Adding strictly correlated electrons to 9 sites of a square lattice

A finite lattice model has any number of electrons, at most one per site. The sites are A (3,0), B (4,0), C (0,1), D (1,1), E (2,1), F (3,1), G (4,1), H (2,2), J (3,2):

        A B
  C D E F G
      H J

The Coulomb pair energy 60/r is rounded to w = 60, 42, 30, 27, 21, 20, 19, 15, 15 at squared distances r² = 1, 2, 4, 5, 8, 9, 10, 16, 17. For 0 ≤ x ≤ 0.75 the mean occupations are ρ = A 0.95, B 0.2 + x, C x, D 0.25 + x, E 0.95, F 0.65, G 0.4, H 0.45, J 0.4. A plan is a mixture of configurations (lists of occupied sites) with these means, and V(x) is the least mean repulsion of any plan.

The pair energies are
   B  C  D  E  F  G  H  J
A 60 19 27 42 60 42 27 30
B    15 19 27 42 60 21 27
C       60 30 20 15 27 19
D          60 30 20 42 27
E             60 30 60 42
F                60 42 60
G                   27 42
H                      60

Lower bounds. For a potential u on the sites, let c be the least of repulsion minus summed u over the 512 configurations. Averaging over a plan gives V(x) ≥ c + Σ u_i ρ_i(x), a line of slope u_B + u_C + u_D. Each u below is optimal at the stated x, and a configuration that attains c is in brackets.
1. At x = 0, u = (189, 150, 83, 134, 205, 219, 153, 150, 153) has c = 370 − 842 = −472 (ABDFH) and Σuρ = 770.05 + 367x, so V ≥ 298.05 + 367x.
2. At x = 0.75, u = (235, 208, 171, 238, 279, 272, 212, 219, 202) has c = 790 − 1622 = −832 (ABCDEFH) and Σuρ = 1030.35 + 617x, so V ≥ 198.35 + 617x.
3. Lines 1 and 2 cross at x ≈ 0.40, where u = (216, 172, 141, 208, 249, 252, 176, 192, 183) has c = 511 − 1181 = −670 (ABCDFH) and Σuρ = 921.95 + 521x, so V ≥ 251.95 + 521x.
4. Lines 1 and 3 cross at x ≈ 0.30, where u = (208, 165, 111, 164, 235, 242, 169, 178, 173) has c = 552 − 1139 = −587 (ABCEFH) and Σuρ = 869.05 + 440x, so V ≥ 282.05 + 440x.
5. Lines 2 and 3 cross at x ≈ 0.56, where u = (219, 194, 144, 211, 252, 254, 196, 192, 186) has c = 571 − 1274 = −703 (ABCDEF) and Σuρ = 943.3 + 549x, so V ≥ 240.3 + 549x.
6. Lines 1 and 4 cross at x ≈ 0.22, where u = (193, 150, 96, 148, 219, 225, 153, 162, 157) has c = 375 − 883 = −508 (ABCEF) and Σuρ = 801.55 + 394x, so V ≥ 293.55 + 394x.
7. Lines 3 and 4 cross at x ≈ 0.37, where u = (209, 165, 111, 171, 242, 245, 169, 185, 176) has c = 552 − 1157 = −605 (ABCEFH) and Σuρ = 884.7 + 447x, so V ≥ 279.7 + 447x.
8. Lines 3 and 5 cross at x ≈ 0.42, where u = (219, 193, 143, 210, 251, 255, 197, 192, 186) has c = 511 − 1212 = −701 (ABCDFH) and Σuρ = 942.95 + 546x, so V ≥ 241.95 + 546x.
9. Lines 2 and 5 cross at x ≈ 0.62, where u = (233, 208, 158, 225, 266, 268, 210, 206, 200) has c = 571 − 1358 = −787 (ABCDEF) and Σuρ = 1002.8 + 591x, so V ≥ 215.8 + 591x.
10. Lines 1 and 6 cross at x ≈ 0.17, where u = (189, 150, 87, 139, 210, 224, 153, 153, 156) has c = 375 − 860 = −485 (ABCEF) and Σuρ = 781.85 + 376x, so V ≥ 296.85 + 376x.
11. Lines 4 and 7 cross at x ≈ 0.34, where u = (208, 165, 111, 166, 237, 244, 169, 180, 175) has c = 552 − 1145 = −593 (ABCEFH) and Σuρ = 874.45 + 442x, so V ≥ 281.45 + 442x.
12. Lines 2 and 9 cross at x ≈ 0.67, where u = (235, 208, 160, 227, 268, 272, 212, 208, 202) has c = 571 − 1370 = −799 (ABCDEF) and Σuρ = 1012.2 + 595x, so V ≥ 213.2 + 595x.
13. Lines 1 and 10 cross at x ≈ 0.13, where u = (189, 150, 84, 135, 206, 220, 153, 150, 153) has c = 375 − 849 = −474 (ABCEF) and Σuρ = 771.9 + 369x, so V ≥ 297.9 + 369x.
14. Lines 6 and 10 cross at x ≈ 0.18, where u = (190, 150, 93, 145, 216, 225, 153, 159, 157) has c = 375 − 874 = −499 (ABCEF) and Σuρ = 793.75 + 388x, so V ≥ 294.75 + 388x.

Upper bounds. At both ends, and wherever the highest line changes, a plan attains it:
x = 0: 0.35 AEFH + 0.2 ADEGJ + 0.15 AEGJ + 0.1 ABEF + 0.05 ABDFH + 0.05 AEFG + 0.05 AEFJ + 0.05 BEFH costs 0.35·291 + 0.2·362 + 0.15·228 + 0.1·291 + 0.05·370 + 0.05·294 + 0.05·294 + 0.05·252 = 298.05.
Lines 1 and 13, x = 0.15/2 = 0.075: 0.275 ADEGJ + 0.275 AEFH + 0.1 ABEF + 0.075 ABEFH + 0.075 ACEGJ + 0.05 ABDFH + 0.05 AEFG + 0.05 AEFJ + 0.05 BEFH costs 0.275·362 + 0.275·291 + 0.1·291 + 0.075·441 + 0.075·311 + 0.05·370 + 0.05·294 + 0.05·294 + 0.05·252 = 325.575.
Lines 13 and 10, x = 1.05/7 = 0.15: 0.35 ADEGJ + 0.2 AEFH + 0.15 ABEFH + 0.1 ABCEF + 0.05 ABDFH + 0.05 ACEFG + 0.05 AEFJ + 0.05 BEFH costs 0.35·362 + 0.2·291 + 0.15·441 + 0.1·375 + 0.05·370 + 0.05·378 + 0.05·294 + 0.05·252 = 353.25.
Lines 10 and 14, x = 2.1/12 = 0.175: 0.35 ADEGJ + 0.225 AEFH + 0.175 ABEFH + 0.1 ABCEF + 0.05 ABDFH + 0.05 ACEFG + 0.025 BCEFJ + 0.025 BDEFJ costs 0.35·362 + 0.225·291 + 0.175·441 + 0.1·375 + 0.05·370 + 0.05·378 + 0.025·342 + 0.025·394 = 362.65.
Lines 14 and 6, x = 1.2/6 = 0.2: 0.35 ADEGJ + 0.2 ABEFH + 0.15 AEFH + 0.05 ABCEF + 0.05 ABDEF + 0.05 ABDFH + 0.05 ACEFG + 0.05 ACEFJ + 0.05 BCEFH costs 0.35·362 + 0.2·441 + 0.15·291 + 0.05·375 + 0.05·427 + 0.05·370 + 0.05·378 + 0.05·382 + 0.05·344 = 372.35.
Lines 6 and 4, x = 11.5/46 = 0.25: 0.35 ADEGJ + 0.25 ABEFH + 0.1 ABDEF + 0.1 ACEFH + 0.05 ABDFH + 0.05 ACEFG + 0.05 ACEFJ + 0.05 BCEFH costs 0.35·362 + 0.25·441 + 0.1·427 + 0.1·387 + 0.05·370 + 0.05·378 + 0.05·382 + 0.05·344 = 392.05.
Lines 4 and 11, x = 0.6/2 = 0.3: 0.35 ADEGJ + 0.15 ABCEFH + 0.15 ABEFH + 0.1 ABDEF + 0.05 ABDFH + 0.05 ACEFH + 0.05 ACEFJ + 0.05 ADEFG + 0.05 BCEFH costs 0.35·362 + 0.15·552 + 0.15·441 + 0.1·427 + 0.05·370 + 0.05·387 + 0.05·382 + 0.05·431 + 0.05·344 = 414.05.
Lines 11 and 7, x = 1.75/5 = 0.35: 0.35 ADEGJ + 0.3 ABCEFH + 0.1 ABDEF + 0.05 ABDFH + 0.05 ABEFH + 0.05 ACEFH + 0.05 ADEFG + 0.05 BDEFJ costs 0.35·362 + 0.3·552 + 0.1·427 + 0.05·370 + 0.05·441 + 0.05·387 + 0.05·431 + 0.05·394 = 436.15.
Lines 7 and 3, x = 27.75/74 = 0.375: 0.375 ABCEFH + 0.35 ADEGJ + 0.1 ABDEF + 0.05 ABDFH + 0.05 ADEFG + 0.025 ADEFJ + 0.025 BDEFH + 0.025 BDEFJ costs 0.375·552 + 0.35·362 + 0.1·427 + 0.05·370 + 0.05·431 + 0.025·438 + 0.025·403 + 0.025·394 = 447.325.
Lines 3 and 8, x = 10/25 = 0.4: 0.35 ABCEFH + 0.35 ADEGJ + 0.1 ABDEF + 0.05 ABCDFH + 0.05 ABDEFH + 0.05 ADEFG + 0.05 BDEFJ costs 0.35·552 + 0.35·362 + 0.1·427 + 0.05·511 + 0.05·619 + 0.05·431 + 0.05·394 = 460.35.
Lines 8 and 5, x = 1.65/3 = 0.55: 0.25 ACDEGJ + 0.2 ABCEFH + 0.2 ABDEFH + 0.1 ABDEF + 0.1 ABDEGJ + 0.05 ABCDFH + 0.05 ABDEFJ + 0.05 BCDEFG costs 0.25·505 + 0.2·552 + 0.2·619 + 0.1·427 + 0.1·555 + 0.05·511 + 0.05·613 + 0.05·548 = 542.25.
Lines 5 and 9, x = 24.5/42 = 7/12: 7/30 ABDEFH + 13/60 ACDEGJ + 1/6 ABCEFH + 2/15 ABDEGJ + 0.1 ABCDEF + 0.05 ABCDFH + 0.05 ABDEFJ + 0.05 BCDEFG costs (7/30)·619 + (13/60)·505 + (1/6)·552 + (2/15)·555 + 0.1·571 + 0.05·511 + 0.05·613 + 0.05·548 = 560.55.
Lines 9 and 12, x = 2.6/4 = 0.65: 0.3 ABDEFH + 0.2 ABCDEGJ + 0.15 ACDEGJ + 0.1 ABCDEF + 0.1 ABCEFH + 0.05 ABCDFH + 0.05 ABDEFJ + 0.05 BCDEFG costs 0.3·619 + 0.2·713 + 0.15·505 + 0.1·571 + 0.1·552 + 0.05·511 + 0.05·613 + 0.05·548 = 599.95.
Lines 12 and 2, x = 14.85/22 = 0.675: 0.325 ABDEFH + 0.275 ABCDEGJ + 0.1 ABCDEF + 0.075 ABCEFH + 0.075 ACDEGJ + 0.05 ABCDFH + 0.05 ACDEFG + 0.05 BCDEFJ costs 0.325·619 + 0.275·713 + 0.1·571 + 0.075·552 + 0.075·505 + 0.05·511 + 0.05·575 + 0.05·538 = 614.825.
x = 0.75: 0.35 ABCDEGJ + 0.25 ABDEFH + 0.15 ABCDEFH + 0.1 ABCDEF + 0.05 ABCDFH + 0.05 ACDEFG + 0.05 BCDEFJ costs 0.35·713 + 0.25·619 + 0.15·790 + 0.1·571 + 0.05·511 + 0.05·575 + 0.05·538 = 661.1.
Mixing neighbouring plans attains it in between, so V is exact throughout. Its greatest sag below its end-to-end chord is 32.25, and relative to that the largest gap was 47% with 2 lines, 18% with 3, 12% with 4, 4.4% with 5 to 8, 0.93% with 9, 0.36% with 10 to 12 and 0.31% with 13.

At a kink two potentials are optimal, so their difference stops a combination of counts n from fluctuating:
x | slope | in every optimal plan
0.075 | 367 → 369 | n(CDEF) = 2
0.15 | 369 → 376 | 4n(DEF) + 3n(CHJ) = 11
0.175 | 376 → 388 | 6n(CDEH) + n(AFJ) = 14
0.2 | 388 → 394 | n(ACDEH) = 3
0.25 | 394 → 440 | 17n(F) + 16n(DEGHJ) + 15n(ABC) = 79, and also n(ABCDEFGHJ) = 5
0.3 | 440 → 442 | n(DEFHJ) = 3
0.35 | 442 → 447 | 5n(DEH) + n(AFJ) = 12
0.375 | 447 → 521 | 37n(D) + 30n(C) + 7n(ABEFGHJ) = 65, and also n(CD) = 1
0.4 | 521 → 546 | 21n(BG) + 3n(AFJ) + 2n(CDE) = 31, and also n(BG) = 1
0.55 | 546 → 549 | n(BCDE) − n(FG) = 2
7/12 | 549 → 591 | n(ABCDEFGHJ) = 6
0.65 | 591 → 595 | 2n(F) + n(ACDEGHJ) = 6
0.675 | 595 → 617 | n(CDEH) = 3
For any bias b between 447 and 521, V(x) − bx is least at x = 0.375. Of the slope's overall rise of 250, the kinks where the total number is sharp carry 46 at x = 0.25 (five electrons) and 42 at x = 7/12 (six electrons).